Bounds along a uniform stretch of two electrons on charges 5/2 and 1

Two electrons move in the continuum around fixed point charges: X(1) and X(2) are a distance R apart. In atomic units Ĥ = h₁ + h₂ + 1/r₁₂ + 2.5/R, with h = −∇²/2 − (5/2)/r_X(1) − 1/r_X(2), and the last term of Ĥ is the Coulomb energy among the centres. A third electron is also added, with its own h and repulsions. The point group is C∞v, of whose rotations about the z axis only multiples of 45° are used to sort the states. Enclose the lowest singlet, triplet, doublet and quartet at R = 0.6, 1.25 and 2.5, and the two-electron levels between those sizes.

Bounds are rounded outwards (lower ones down, upper ones up), with a²L rounded down and the tangents' coefficients up. Gaps come from the printed numbers.

Certified lower bounds on the lowest few levels of h are:

R | 1σ | 2σ | 1π | 3σ
0.6 | −4.715 | −1.689 | −1.461 | −1.334
1.25 | −3.948 | −1.814 | −1.333 | −1.186
2.5 | −3.529 | −1.529 | −1.144 | −1.049

The electrons' repulsion is positive, so filling those levels gives a lower bound, called bare. Bazley's bound restores part of the repulsion, by the Cauchy–Schwarz inequality 1/r₁₂ ≥ (Q r₁₂ Q)⁻¹ on a set Q of orbital pairs. Correlated Gaussians give the upper bound. If that lies below Bazley's bound ρ on the next level of the same symmetry (or a later one, if several are treated together), their residual, weighted by the inverse kinetic energy, gives a third lower bound (Temple and Lehmann). The lowest singlet has no node and so is totally symmetric, while for other spins the lower bounds are taken over every symmetry and Gaussians are tried in the likeliest. The leading configurations' weights are uncertified. These first tables omit the Coulomb energy among the centres, and give in brackets the gap to the upper bound as a share of the trial function's mean electron repulsion W.

R | lowest singlet found | W | bare | Bazley | ρ | best enclosure
0.6 | ¹Σ⁺ (1σ)² 97% | 1.437 | −9.430 | −7.940 (5.2%) | −5.567 | [−7.86525537, −7.86525220] (0.00022%)
1.25 | ¹Σ⁺ (1σ)² 95% | 1.252 | −7.896 | −6.561 (5.1%) | −4.972 | [−6.49668769, −6.49668361] (0.00033%)
2.5 | ¹Σ⁺ (1σ)² 94% | 1.248 | −7.058 | −5.730 (6.4%) | −4.571 | [−5.6499903, −5.6499774] (0.0010%)

R | lowest triplet found | W | bare | Bazley | ρ | best enclosure
0.6 | ³Σ⁺ 1σ 2σ 93%, 1σ 4σ 4% | 0.658 | −6.404 | −5.685 (1.1%) | −5.519 | [−5.678119, −5.677689] (0.065%)
1.25 | ³Σ⁺ 1σ 2σ 97% | 0.613 | −5.762 | −5.116 (0.92%) | −4.644 | [−5.1104242, −5.1103713] (0.0086%)
2.5 | ³Σ⁺ 1σ 2σ 96% | 0.425 | −5.058 | −4.606 (1.1%) | −4.115 | [−4.6015046, −4.6014704] (0.0080%)

R | lowest doublet found | W | bare | Bazley | ρ | best enclosure
0.6 | ²Σ⁺ | 2.263 | −11.119 | −8.322 (3.7%) | −8.271 | [−8.322, −8.239] (3.7%)
1.25 | ²Σ⁺ | 2.311 | −9.710 | −7.103 (3.4%) | −6.871 | [−7.0467, −7.0244] (0.96%)
2.5 | ²Σ⁺ | 2.021 | −8.587 | −6.393 (4.3%) | −6.027 | [−6.30884, −6.30592] (0.14%)

R | lowest quartet found | W | bare | Bazley | ρ | best enclosure
0.6 | ⁴Σ⁺ | 1.371 | −7.865 | −6.143 (0.82%) | −6.005 | [−6.143, −6.1318] (0.82%)
1.25 | ⁴Σ⁺ | 1.277 | −7.095 | −5.490 (0.71%) | −5.426 | [−5.490, −5.4809] (0.71%)
2.5 | ⁴Σ⁺ | 1.011 | −6.202 | −4.945 (0.81%) | −4.903 | [−4.945, −4.9368] (0.81%)

R | triplet − singlet with Bazley's bounds | with the best
0.6 | [2.18025220, 2.262311] | [2.18713320, 2.18756637]
1.25 | [1.38068361, 1.4506287] | [1.38625941, 1.38631639]
2.5 | [1.0439774, 1.1285296] | [1.0484728, 1.0485199]

Scaling lengths by R turns R²Ĥ into a kinetic energy plus R times a fixed potential, so for the total energy R²E is concave. At each size a, adding the centres' unrounded energy gives totals L ≤ E ≤ U. Chords of a²L bound R²E from below, and the trial function, of kinetic energy T, gives the tangent a²T + a(U − T)R from above. U is raised by 0.0001, which covers the rounding of T for R ≥ a/2.

a | singlet [L, U] | T | a²L | tangent | halfway to the next size
0.6 | [−3.6986, −3.6984] | 5.9326 | −1.3315 | 2.1358 − 5.7786R | E(0.925) ∈ [−4.9, −3.7]
1.25 | [−4.4967, −4.4965] | 4.8703 | −7.0261 | 7.6099 − 11.7085R | E(1.875) ∈ [−5.2, −4.0]
2.5 | [−4.6500, −4.6498] | 4.8153 | −29.0625 | 30.0957 − 23.6627R | —

a | triplet [L, U] | T | a²L | tangent | halfway to the next size
0.6 | [−1.5115, −1.5109] | 4.7876 | −0.5442 | 1.7236 − 3.7791R | E(0.925) ∈ [−3.2, −2.1]
1.25 | [−3.1105, −3.1102] | 4.4151 | −4.8602 | 6.8986 − 9.4066R | E(1.875) ∈ [−3.90, −3.09]
2.5 | [−3.6016, −3.6013] | 3.8428 | −22.5100 | 24.0175 − 18.6102R | —